12 repelling beads joined by 14 springs

Classical beads a to l move in three dimensions. Each of the springs ab, bc, cd, cg, de, dh, dl, ef, fg, gh, gk, hi, ij, kl has the energy r²/2, and each of the 66 pairs of beads adds 1/r, r being their distance. Springs can cross. Enclose the lowest energy E₀.

Bounds are rounded outwards (lower ones down, upper ones up), the best c down, and energies in other dimensions up. Unless stated otherwise, gaps come from the printed bounds.

For any w > 0, 1/r ≥ m(w) − wr²/2 with m = (3/2)w^(1/3), and equality at w = 1/r³. Giving each pair a weight w leaves Σ m(w) plus a quadratic form in the positions, with the matrix Ω = L − L(w), where L is the springs' graph Laplacian and L(w) that of the weights. So Ω ⪰ 0 proves E₀ ≥ Σ m(w).

Equal weights. The degrees are 1, 2, 3, 4, 2, 2, 4, 3, 2, 1, 2, 2, and det(λ − L) = λ(λ − 1)(λ − 2)²(λ − 3)²(λ − 5)(λ² − 4λ + 1)(λ³ − 8λ² + 13λ − 4). Its lowest nonzero root, 0.2679, must cover the eigenvalue 12w of L(w), so w = 0.02232 (rounded down) and E₀ ≥ 27.87.

Paths. There are 14, 22, 16, 11, 2, 1 pairs at graph distances D = 1, 2, 3, 4, 5, 6. Try w = c/D³. By Cauchy–Schwarz a pair's r² is at most D times the sum of r² along a shortest path, so it loads each spring there by c/D², shared equally among such paths. The loads, divided by c, are
bc hi: 1 + 3/4 + 7/9 + 6/16 + 2/25 + 1/36 = 3.0106
cd cg dh gh: 1 + 4/4 + 4/9 + (7/2)/16 + 1/25 + (1/2)/36 = 2.7171
de dl fg gk: 1 + 4/4 + 3/9 + 2/16 = 2.4583
ab ij: 1 + 1/4 + 2/9 + 5/16 + 1/25 + 1/36 = 1.8525
ef kl: 1 + 2/4 + 1/9 = 1.6111
Loads up to 1 keep Ω ⪰ 0, so c ≈ 0.3322. The unrounded c gives m ≈ 1.0388, 0.5194, 0.3463, 0.2597, 0.2078, 0.1731 and E₀ ≥ 34.95. Testing Ω directly allows c = 0.4204, for 37.81.

Free weights. E is convex in the Gram matrix of the beads, so its minimum in 11 dimensions is easy to find, and its unrounded distances give the best w, here rounded down.
pairs | D | r | w | m | r in 3D
ab ij | 1 | 1.199 | 0.58 | 1.2509 | 1.20
bc hi | 1 | 1.551 | 0.268 | 0.9671 | 1.57
cd cg dh gh | 1 | 1.481 | 0.307 | 1.0119 | 1.50
de dl fg gk | 1 | 1.419 | 0.35 | 1.0571 | 1.40
ef kl | 1 | 1.168 | 0.627 | 1.2838 | 1.18
ac hj | 2 | 2.750 | 0.0481 | 0.5455 | 2.77
bd bg di gi | 2 | 2.951 | 0.0389 | 0.5082 | 2.99
ce cf ck cl eh fh hk hl | 2 | 2.294 | 0.0827 | 0.6535 | 2.03
ch | 2 | 2.234 | 0.0897 | 0.6715 | 2.70
df dk eg gl | 2 | 1.885 | 0.149 | 0.7952 | 1.88
dg | 2 | 1.321 | 0.433 | 1.1348 | 1.32
el fk | 2 | 2.322 | 0.0798 | 0.6458 | 2.79
ad ag dj gj | 3 | 4.128 | 0.0142 | 0.3632 | 4.17
be bf bk bl ei fi ik il | 3 | 3.615 | 0.0211 | 0.4145 | 3.29
bh ci | 3 | 3.654 | 0.0205 | 0.4105 | 4.26
ek fl | 3 | 2.599 | 0.0569 | 0.5769 | 3.03
ae af ak al ej fj jk jl | 4 | 4.730 | 0.00944 | 0.3170 | 4.39
ah cj | 4 | 4.810 | 0.00898 | 0.3118 | 5.46
bi | 4 | 4.900 | 0.0085 | 0.3061 | 5.83
ai bj | 5 | 5.967 | 0.0047 | 0.2513 | 7.03
aj | 6 | 6.972 | 0.00295 | 0.2151 | 8.23
Ω has the diagonal 0.289, 0.956, 1.62, 1.849, 0.511, 0.511, 1.849, 1.62, 0.956, 0.289, 0.511, 0.511, and exact elimination finds only the positive pivots 0.289, 0.346, 0.345, 0.857, 0.250, 0.007, 0.346, 0.177, 0.05, 0.0005, 0.005. So E₀ ≥ 40.83. Weights of 14 digits (0.01 s) give 40.85, and with the best of 150 descents in 3D,
40.85 ≤ E₀ ≤ 41.15.

Relative to the upper bound, the gap is 32% with equal weights, 15% with paths, 8.1% with the best c and 0.73% with free weights. The relaxed optimum spans 4 dimensions (numerically), with Σx² = 38.8, 14.6, 5.39, 2.24 along its principal axes. The trial has Σx² = 54.5, 7.80, 2.27. Of the gap, from unrounded values, 0.3% is the quadratic form Ω, and the tangents lose 99.7%, led by the rows of ce (26.5%), el (16.5%) and be (10.2%). The best energies found in 1D (50.97) and in 2D (42.16) obey the same bound.